Which solvable potential comes closest to a spiked oscillator?

In the continuum in three dimensions, H = −∇² + V(r) (ħ = 1, mass ½), with V(r) = r² + 1/r^(3/2). With n radial nodes, bound the levels (n = 0, ℓ = 3), (n = 2, ℓ = 1), (n = 0, ℓ = 4) and (n = 0, ℓ = 6) by pointwise comparison with solvable potentials. Errors, in brackets, are relative to the kinetic energy.

Bounds are rounded outwards (lower ones down, upper ones up). Errors and the gap come from the printed numbers.

Let U be V plus the centrifugal term. If U − W ≥ c everywhere, min–max puts each level above c plus W's level, and U − W ≤ c puts it below. Each c is proved in interval arithmetic, for rounded parameters. Only some of the forms tried are listed. On each side the last is the best, leaving aside any that barely improves on a simpler one. Errors are measured from the middle of the node count's interval.

For n = 0, ℓ = 3, U = r² + 1/r^(3/2) + 12/r², and a validated node count gives 9.3749 < E < 9.3750, with a kinetic energy near 4.36.
- The Coulomb form, W = s(s − 1)/r² − b/r, has the level −b²/(2n + 2s)². With s = 4 and b = 15.8: W = 12/r² − 15.8/r and U − W ≥ 12.249, tightest at r ≈ 2.0. Adding −(15.8/8)² ≈ −3.901 gives E ≥ 8.34 (24%).
- The oscillator form, W = s(s − 1)/r² + b²r², has the level b(4n + 2s + 1). With s = 4 and b = 0.974: W = 12/r² + 0.948676r² and U − W ≥ 0.5544, tightest at r ≈ 2.2. Adding 0.974·9 ≈ 8.7660 gives E ≥ 9.320 (1.3%).
- From below, the search found no gain from moving s away from 4 in the Coulomb and oscillator forms.
- Pseudoharmonic, with s = 4.15 and b = 1: W = 13.0725/r² + r² and U − W ≤ 0.0855, tightest at r ≈ 2.0. Adding 1·9.3 ≈ 9.3000 gives E ≤ 9.386 (0.25%).
The gap is 1.5%. This is how far the two best curves lie from U:
r | 1.2 | 1.6 | 2.1 | 2.6 | 3.2
probability inside r | 3% | 16% | 52% | 84% | 98%
oscillator, below | 0.280 | 0.071 | 0.001 | 0.031 | 0.146
pseudoharmonic, above | 0.070 | 0.010 | 0.00009 | 0.006 | 0.016

For n = 2, ℓ = 1, U = r² + 1/r^(3/2) + 2/r², and a validated node count gives 13.582 < E < 13.583, with a kinetic energy near 6.30.
- Oscillator, with s = 2 and b = 0.986: W = 2/r² + 0.972196r² and U − W ≥ 0.426, tightest at r ≈ 2.6. Adding 0.986·13 ≈ 12.818 gives E ≥ 13.24 (5.4%).
- Pseudoharmonic, with s = 2.26 and b = 1: W = 2.8476/r² + r² and U − W ≤ 0.174, tightest at r ≈ 1.3. Adding 1·13.52 ≈ 13.520 gives E ≤ 13.70 (1.9%).

For n = 0, ℓ = 4, U = r² + 1/r^(3/2) + 20/r², and a validated node count gives 11.31395 < E < 11.31396, with a kinetic energy near 5.38.
- Coulomb, with s = 5 and b = 21.9: W = 20/r² − 21.9/r and U − W ≥ 15.092, tightest at r ≈ 2.3. Adding −(21.9/10)² ≈ −4.796 gives E ≥ 10.29 (19%).
- Oscillator, with s = 5 and b = 0.982: W = 20/r² + 0.964324r² and U − W ≥ 0.4744, tightest at r ≈ 2.4. Adding 0.982·11 ≈ 10.8020 gives E ≥ 11.276 (0.71%).
- Pseudoharmonic, with s = 5.12 and b = 1: W = 21.0944/r² + r² and U − W ≤ 0.08047, tightest at r ≈ 2.1. Adding 1·11.24 ≈ 11.24000 gives E ≤ 11.3205 (0.12%).

For n = 0, ℓ = 6, U = r² + 1/r^(3/2) + 42/r², and a validated node count gives 15.24087 < E < 15.24088, with a kinetic energy near 7.41.
- Coulomb, with s = 7 and b = 36.7: W = 42/r² − 36.7/r and U − W ≥ 21.103, tightest at r ≈ 2.7. Adding −(36.7/14)² ≈ −6.872 gives E ≥ 14.23 (14%).
- Oscillator, with s = 7 and b = 0.989: W = 42/r² + 0.978121r² and U − W ≥ 0.3847, tightest at r ≈ 2.7. Adding 0.989·15 ≈ 14.8350 gives E ≥ 15.219 (0.30%).
- Pseudoharmonic, with s = 7.09 and b = 1: W = 43.1781/r² + r² and U − W ≤ 0.06451, tightest at r ≈ 2.5. Adding 1·15.18 ≈ 15.18000 gives E ≤ 15.2446 (0.050%).

By these comparisons, the step from (n = 0, ℓ = 4) up to (n = 2, ℓ = 1) is between 1.91 and 2.43, which proves their order.